Casimir inequalities for a spin-3/2 Heisenberg strip with one site, one triangle and five squares per cell

Each site n ∈ ℤ has a spin Sₙ of length 3/2 (ħ = 1), and

H = Σₙ [3 (Sₙ·Sₙ₊₂ + Sₙ·Sₙ₊₄) + 4 Sₙ·Sₙ₊₃].

Bound the ground-state energy per site, e, in exact rationals by adding angular momenta.

Bounds are rounded outwards (lower ones down, upper ones up), but a fraction's decimal after ≈ is rounded to the nearest. The gap and percentages come from the printed bounds, and the one after “at most” is rounded up.

Averaged over n, let x = ⟨Sₙ·Sₙ₊₂⟩, y = ⟨Sₙ·Sₙ₊₃⟩ and z = ⟨Sₙ·Sₙ₊₄⟩, so that e = 3x + 4y + 3z. A block here is two groups of spins, with one coupling inside each and one between them. The pairs in a group of total length A add up to [A(A + 1) − Σs(s + 1)]/2, and groups of lengths A ≥ B have a scalar product in [−B(A + 1), AB]. A block's lowest level is a linear inequality on the means, and a linear program combines these.

Single bonds give x ≥ −15/4, y ≥ −15/4 and z ≥ −15/4, so e ≥ −45/4 − 15 − 45/4 = −75/2 = −37.5.

Blocks of three spins:
- (S₁ + S₃ + S₅)² ≥ 3/4 (spin ½ or more) puts its three pairs' sum at or above (3/4 − 3×15/4)/2, so 2x + z ≥ −21/4 (the last optimum had −45/4).
- With S₁ + S₅ of length 0, 1, 2 or 3, 2 S₃·(S₁ + S₅) + 5 S₁·S₅ is at least 0 − 75/4 = −75/4, −5 − 55/4 = −75/4, −9 − 15/4 = −51/4 or −12 + 45/4 = −3/4, so 4x + 5z ≥ −75/4 (was −135/4).
- S₄·(S₁ + S₇) ≥ −3/2×(3 + 1), so y ≥ −3 (was −15/4).
Then e = (1/2)(2x + z) + (1/2)(4x + 5z) + 4y ≥ −21/8 − 75/8 − 12 = −24. An optimal point is x = −5/4, y = −3, z = −11/4.

Blocks of four spins:
- With S₃ + S₅ of length 0, 1, 2 or 3, (S₁ + S₇)·(S₃ + S₅) + 2 S₃·S₅ is at least 0 − 15/2 = −15/2, −4 − 11/2 = −19/2, −8 − 3/2 = −19/2 or −12 + 9/2 = −15/2, so 2x + z ≥ −19/4 (was −21/4).
- S₅·(S₁ + S₂ + S₈) ≥ −3/2×(9/2 + 1), so 2y + z ≥ −33/4 (was −35/4).
Then e = (3/2)(2x + z) + y + (3/2)(2y + z) ≥ −57/8 − 3 − 99/8 = −45/2 = −22.5. An optimal point is x = −5/4, y = −3, z = −9/4. Such blocks of five or six gain nothing in x, y and z alone.

Bring in the uncoupled p = ⟨Sₙ·Sₙ₊₁⟩, q = ⟨Sₙ·Sₙ₊₆⟩ and r = ⟨Sₙ·Sₙ₊₇⟩, which must cancel in the end:
- With S₃ + S₄ + S₅ of length ½, 3/2, 5/2, 7/2 or 9/2, (S₁ + S₇)·(S₃ + S₄ + S₅) + S₃·S₄ + S₃·S₅ + S₄·S₅ is at least −29/4, −39/4, −45/4, −45/4 or −39/4, so 3x + 2y + 2z + 2p ≥ −45/4.
- With S₁ + S₂ + S₄ + S₈ of length 0, 1, 2, 3, 4, 5 or 6, 8 S₅·(S₁ + S₂ + S₄ + S₈) + 3 (S₁·S₂ + S₁·S₄ + S₁·S₈ + S₂·S₄ + S₂·S₈ + S₄·S₈) is at least −45/2, −79/2, −99/2, −105/2, −105/2, −99/2 or −87/2, so 3x + 19y + 11z + 11p + 3q + 3r ≥ −105/2.
- With S₁ + S₃ of length 0, 1, 2 or 3, −4 S₂·(S₁ + S₃) + 3 S₁·S₃ is at least 0 − 45/4 = −45/4, −6 − 33/4 = −57/4, −12 − 9/4 = −57/4 or −18 + 27/4 = −45/4, so 3x − 8p ≥ −57/4.
- With S₁ + S₂ of length 0, 1, 2 or 3, −2 S₈·(S₁ + S₂) + S₁·S₂ is at least 0 − 15/4 = −15/4, −3 − 11/4 = −23/4, −6 − 3/4 = −27/4 or −9 + 9/4 = −27/4, so p − 2q − 2r ≥ −27/4.
Then e = (2/191)(3x + 2y + 2z + 2p) + (40/191)(3x + 19y + 11z + 11p + 3q + 3r) + (129/191)(2x + z) + (63/191)(3x − 8p) + (60/191)(p − 2q − 2r) ≥ −45/382 − 2100/191 − 2451/764 − 3591/764 − 405/191 = −4038/191 ≈ −21.1414. An optimal point is x = −1141/764, y = −543/191, z = −1347/764, p = 933/764, q = 9/4, r = 663/382.

Bring in the uncoupled t = ⟨Sₙ·Sₙ₊₅⟩, which must cancel in the end:
- With S₁ + S₃ + S₄ + S₇ + S₈ of length ½, 3/2, 5/2, 7/2, 9/2, 11/2, 13/2 or 15/2, −7 S₂·(S₁ + S₃ + S₄ + S₇ + S₈) + 3 (S₁·S₃ + S₁·S₄ + S₁·S₇ + S₁·S₈ + S₃·S₄ + S₃·S₇ + S₃·S₈ + S₄·S₇ + S₄·S₈ + S₇·S₈) is at least −129/4, −153/4, −165/4, −165/4, −153/4, −129/4, −93/4 or −45/4, so −4x + 6y + 6z − 8p − 4q + 3r − 4t ≥ −165/4.
- With S₁ + S₂ + S₃ + S₇ + S₈ of length ½, 3/2, 5/2, 7/2, 9/2, 11/2, 13/2 or 15/2, 11 S₅·(S₁ + S₂ + S₃ + S₇ + S₈) + 3 (S₁·S₂ + S₁·S₃ + S₁·S₇ + S₁·S₈ + S₂·S₃ + S₂·S₇ + S₂·S₈ + S₃·S₇ + S₃·S₈ + S₇·S₈) is at least −163/4, −255/4, −291/4, −315/4, −327/4, −327/4, −315/4 or −291/4, so 25x + 22y + 14z + 9p + 6q + 3r + 6t ≥ −327/4.
- With S₂ + S₆ + S₈ of length ½, 3/2, 5/2, 7/2 or 9/2, −5 S₁·(S₂ + S₆ + S₈) + 3 (S₂·S₆ + S₂·S₈ + S₆·S₈) is at least −39/2, −45/2, −45/2, −39/2 or −27/2, so 3x + 3z − 5p + 3q − 5r − 5t ≥ −45/2.
- With S₁ + S₂ + S₈ of length ½, 3/2, 5/2, 7/2 or 9/2, 3 S₅·(S₁ + S₂ + S₈) + S₁·S₂ + S₁·S₈ + S₂·S₈ is at least −9, −15, −17, −18 or −18, so 6y + 3z + p + q + r ≥ −18.
- Of the 16 choices of length for S₁ + S₈ and S₂ + S₇, −2 (S₁ + S₈)·(S₂ + S₇) + S₁·S₈ + 2 S₂·S₇ is least at (0, 0), (3, 2) and (3, 3), the first giving 0 − 15/4 − 15/2 = −45/4, so −4p − 4q + r + 2t ≥ −45/4.
Then e = (523/21477)(3x + 19y + 11z + 11p + 3q + 3r) + (1509/14318)(−4x + 6y + 6z − 8p − 4q + 3r − 4t) + (879/7159)(25x + 22y + 14z + 9p + 6q + 3r + 6t) + (1997/21477)(3x + 3z − 5p + 3q − 5r − 5t) + (2188/64431)(6y + 3z + p + q + r) + (12935/64431)(p − 2q − 2r) + (3217/42954)(−4p − 4q + r + 2t) ≥ −18305/14318 − 248985/57272 − 287433/28636 − 29955/14318 − 4376/7159 − 38805/28636 − 48255/57272 = −294441/14318 ≈ −20.5644.

All two-group blocks of up to six among nine consecutive spins, with 8 unknowns, give e ≥ −20.1624 from 8 inequalities, a separate certificate that is not printed. The uncoupled p, q, r and t were picked with hindsight, by trying subsets of the means in this program's certificate.

From above, take products of blocks in which two groups at full length are coupled to their least total spin. The projection theorem gives the moments, and a bond between blocks has their product. Periods of 1, 2, 3, 4 and 6 sites were searched.
- Single spins, repeated every six sites: point S₁, S₂, S₆ up and S₃, S₄, S₅ down. Then x = (−4×9/4 + 2×9/4)/6 = −3/4, y = −9/4 and z = (−4×9/4 + 2×9/4)/6 = −3/4, so e ≤ −27/2 = −13.5.
- Pairs: nothing lower was found.
- Up to four spins: nothing lower was found.

Numerically, locally translation-invariant density matrices on 5 spins certify e ≥ −21.329 (0.5 s), and a matrix-product state of bond dimension 32 certifies e ≤ −17.810 (2 s). The gap between the rational bounds −20.1624 (from all two-group blocks) and −27/2 is 6.66, about 37% of |e| ≈ 17.810. By the numerical bounds, the rational lower bound's own error is at most 36% of that gap.

The matrix-product state has x = −1.158, y = −2.568, z = −1.355, p = 1.164, q = 1.996, r = 1.183 and t = 0.850 (uncertified). Its excess over −294441/14318, which includes its own error, is the sum of each inequality's slack times its multiplier:

inequality | slack | multiplier | product
3x + 19y + 11z + 11p + 3q + 3r ≥ −105/2 | 7.670 | 523/21477 | 0.187
−4x + 6y + 6z − 8p − 4q + 3r − 4t ≥ −165/4 | 5.197 | 1509/14318 | 0.548
25x + 22y + 14z + 9p + 6q + 3r + 6t ≥ −327/4 | 8.435 | 879/7159 | 1.036
3x + 3z − 5p + 3q − 5r − 5t ≥ −45/2 | 4.964 | 1997/21477 | 0.462
6y + 3z + p + q + r ≥ −18 | 2.870 | 2188/64431 | 0.097
p − 2q − 2r ≥ −27/4 | 1.556 | 12935/64431 | 0.312
−4p − 4q + r + 2t ≥ −45/4 | 1.493 | 3217/42954 | 0.112

These products, from the rounded means, add up to 2.754.

With coupling J on the x and z bonds, e = Jx + 4y + Jz. Keep to coupled pairs. Other blocks then matter too:
- S₅·(S₁ + S₂ + S₈ + S₉) ≥ −3/2×(6 + 1), so y + z ≥ −21/4.
- S₅·(S₁ + S₉) ≥ −3/2×(3 + 1), so z ≥ −3.

J | optimal x, y, z | e ≥
0 to 8 | −5/4, −3, −9/4 | −12 − (7/2)J
8 to 16 | −7/8, −9/4, −3 | −9 − (31/8)J